The 4dπ level of OH⁸⁺ at R = 2.5 bohr

An electron in ℝ³ has H = −½Δ − 8/r_A − 1/r_B in atomic units, with A and B fixed 2.5 apart. In ξ = (r_A+r_B)/2.5 and η = (r_B−r_A)/2.5, 4dπ has axial angular momentum m = 1, one node in ξ and one node in η. We enclose the 4dπ eigenvalue E.

Bounds are rounded outwards (lower ones down, upper ones up). Gaps and percentages come from the printed numbers, unless stated otherwise.

At R = 0 the level is the 4d state of charge 9, at −81/32. 3pπ and 4dπ never cross, so at large R they end at −32/9 (n = 3 on A) and −2 (n = 4 on A), 4dπ with parabolic numbers n₁ = 1, n₂ = 1.

With E = −(8/25)p², 2r_Ar_B(H−E) splits into
X = −∂(ξ²−1)∂ + 1/(ξ²−1) + p²(ξ²−1) − 22.5ξ on ξ > 1 and Y = −∂(1−η²)∂ + 1/(1−η²) + p²(1−η²) − 17.5η on |η| < 1.
Let α be X's second eigenvalue, and β Y's second. Both grow with p, and they cancel at the p of 4dπ. So any p and λ with α ≥ λ ≥ −β prove E ≥ −(8/25)p², and the reverse inequalities prove the reverse.

For a lower bound take p = 2.71 and λ = −9.2, and put ν = 22.5/2p = 1125/271 and x = 5.42(ξ−1). Expand in Laguerre functions, f = √x e^(−x/2) Σ cₖLₖ⁽¹⁾(x), whose squared norms go as the binomials C(k+1,1). X is the diagonal 10.84(k+1) − ν(ν−1) − 22.5, plus D†D with D = x d/dx + x/2 − 854/271, minus 2.71/(x+10.84). D†D is a sum of squares that link neighbouring k. The last term is −1/4 plus more squares, since f²x/(x+10.84) is the minimum of (f−d)² + xd²/10.84 over a second series d with coefficients dₖ. Dropping the squares that reach k ≥ 3 can only lower X + 9.2. It leaves a diagonal tail ≥ 16.7 and this form, exact in the proof and rounded here:
−15.79c₀² − 9.904c₁² + 17.66c₂² + (2.651c₀ + 2c₁)² + 2(1.651c₁ + 3c₂)² + 0.25(c₀ − d₀)² + 0.5(c₁ − d₁)² + 0.75(c₂ − d₂)² + 0.04613(d₀ − d₁)² + 0.1384(d₁ − d₂)².
Gaussian elimination, here and below on the exact form, gives the pivots 0.296 (d₀), −8.72 (c₀), 0.677 (d₁), 2.87 (c₁), 0.856 (d₂), 2.02 (c₂). Each negative one counts an eigenvalue under λ, and with one negative pivot, α ≥ −9.2.

On series Σ (2l+1)uₗPₗ⁽¹⁾(η) of associated Legendre functions, Y − 9.2 has the form Σ C(l+1,2)[(2l+1)(l²+l−26.7)uₗ² + 17.5(l+2)(uₗ−uₗ₊₁)² + 7.3441(l+2)(l+3)(uₗ−uₗ₊₂)²/(2l+3)]. Dropping the squares that reach l ≥ 8 leaves a tail ≥ 45.3 and this symmetric 7×7 band matrix:
l | diagonal | to l+1 | to l+2 | pivot
1 | −3.974 | −52.5 | −17.63 | −3.97
2 | 14.95 | −210 | −62.95 | 708
3 | 282.1 | −525 | −146.9 | 360
4 | 1315 | −1050 | −280.4 | 549
5 | 4053 | −1838 | −474.5 | 1085
6 | 9235 | −2940 | – | 3412
7 | 15721 | – | – | 10763
With one negative pivot, β ≥ 9.2 and E ≥ −(8/25)(2.71)² ≥ −2.351.

For an upper bound keep every square, but set the coefficients with k ≥ 3 or l ≥ 8 to zero, which can only raise α and β. At p = 2.69, λ = −9.3 and ν = 1125/269, X + 9.3 gives
−16.00c₀² − 10.48c₁² + 16.57c₂² + (2.682c₀ + 2c₁)² + 2(1.682c₁ + 3c₂)² + 3(0.6822c₂)² + 0.25(c₀ − d₀)² + 0.5(c₁ − d₁)² + 0.75(c₂ − d₂)² + 0.04647(d₀ − d₁)² + 0.1394(d₁ − d₂)² + 0.2788d₂²,
with pivots 0.296 (d₀), −8.77 (c₀), 0.679 (d₁), 2.56 (c₁), 1.14 (d₂), −3.15 (c₂), so α < −9.3. Y − 9.3 gives Σ C(l+1,2)[(2l+1)(l²+l−26.8)uₗ² + 17.5(l+2)(uₗ−uₗ₊₁)² + 7.2361(l+2)(l+3)(uₗ−uₗ₊₂)²/(2l+3)]:
l | diagonal | to l+1 | to l+2 | pivot
1 | −4.533 | −52.5 | −17.37 | −4.53
2 | 12.52 | −210 | −62.02 | 621
3 | 275.5 | −525 | −144.7 | 342
4 | 1301 | −1050 | −276.3 | 486
5 | 4028 | −1838 | −467.6 | 636
6 | 9933 | −2940 | – | −541
7 | 21154 | – | – | 63811
With 2 negative pivots, β < 9.3 and E < −2.315.

Keeping N Laguerre and L Legendre terms, and tuning p, gives these bounds on E. The spreads are the distances between the two bounds on α, and on β, at the true p.
N | L | α spread | β spread | lower | upper | gap/(−E) | time
0 | 0 | – | – | −7.07 | none | – | 10 ms
3 | 3 | 0.04 | 10 | −3.30 | −2.02 | 55% | 10 ms
3 | 5 | 0.04 | 2 | −2.53 | −2.30 | 9.9% | 7 ms
3 | 7 | 0.04 | 0.03 | −2.3338 | −2.3270 | 0.29% | 9 ms
4 | 9 | 6×10⁻⁵ | 0.0001 | −2.328754 | −2.328738 | 0.00069% | 10 ms
5 | 11 | 1×10⁻⁶ | 1×10⁻⁷ | −2.32874135 | −2.32874124 | 4.7×10⁻⁶% | 9 ms
The first row, with no squares, solves 8p + 11.25/p − 126.5625/p² = 34.25. With long cuts but one whole group of squares omitted, the bound is −4.59 without 17.5(1−η) (97% too low), −3.05 without p²(1−η²) (31% too low), −2.75 without D†D (18% too low) and −2.3346 without the differences of the dₖ (0.25% too low).

Uncertified, the eigenfunctions of X and Y for 4dπ have ⟨ξ⟩ = 1.792, ⟨ξ²⟩ = 3.665, ⟨η⟩ = 0.366 and ⟨η²⟩ = 0.288. So ⟨1/r_A⟩ = (4/5)(1.792 + 0.366)/(3.665 − 0.288) = 0.511, ⟨1/r_B⟩ = (4/5)(1.792 − 0.366)/(3.665 − 0.288) = 0.338. Their unrounded values give ⟨−½Δ⟩ = 2.10 and, by the virial theorem, dE/dR = 0.092.

Changing the number of η nodes from 1, cuts that reach a gap of 0.01% before rounding give:
level | ξ, η nodes | p | N | L | E
3pπ | 1, 0 | 3.5 | 3 | 8 | [−3.8695, −3.8692]
4dπ | 1, 1 | 2.7 | 4 | 8 | [−2.3290, −2.3287]
5fπ | 1, 2 | 2.2 | 5 | 9 | [−1.6134, −1.6133]
6gπ | 1, 3 | 1.9 | 5 | 9 | [−1.1614, −1.1613]
7hπ | 1, 4 | 1.6 | 6 | 10 | [−0.84413, −0.84410]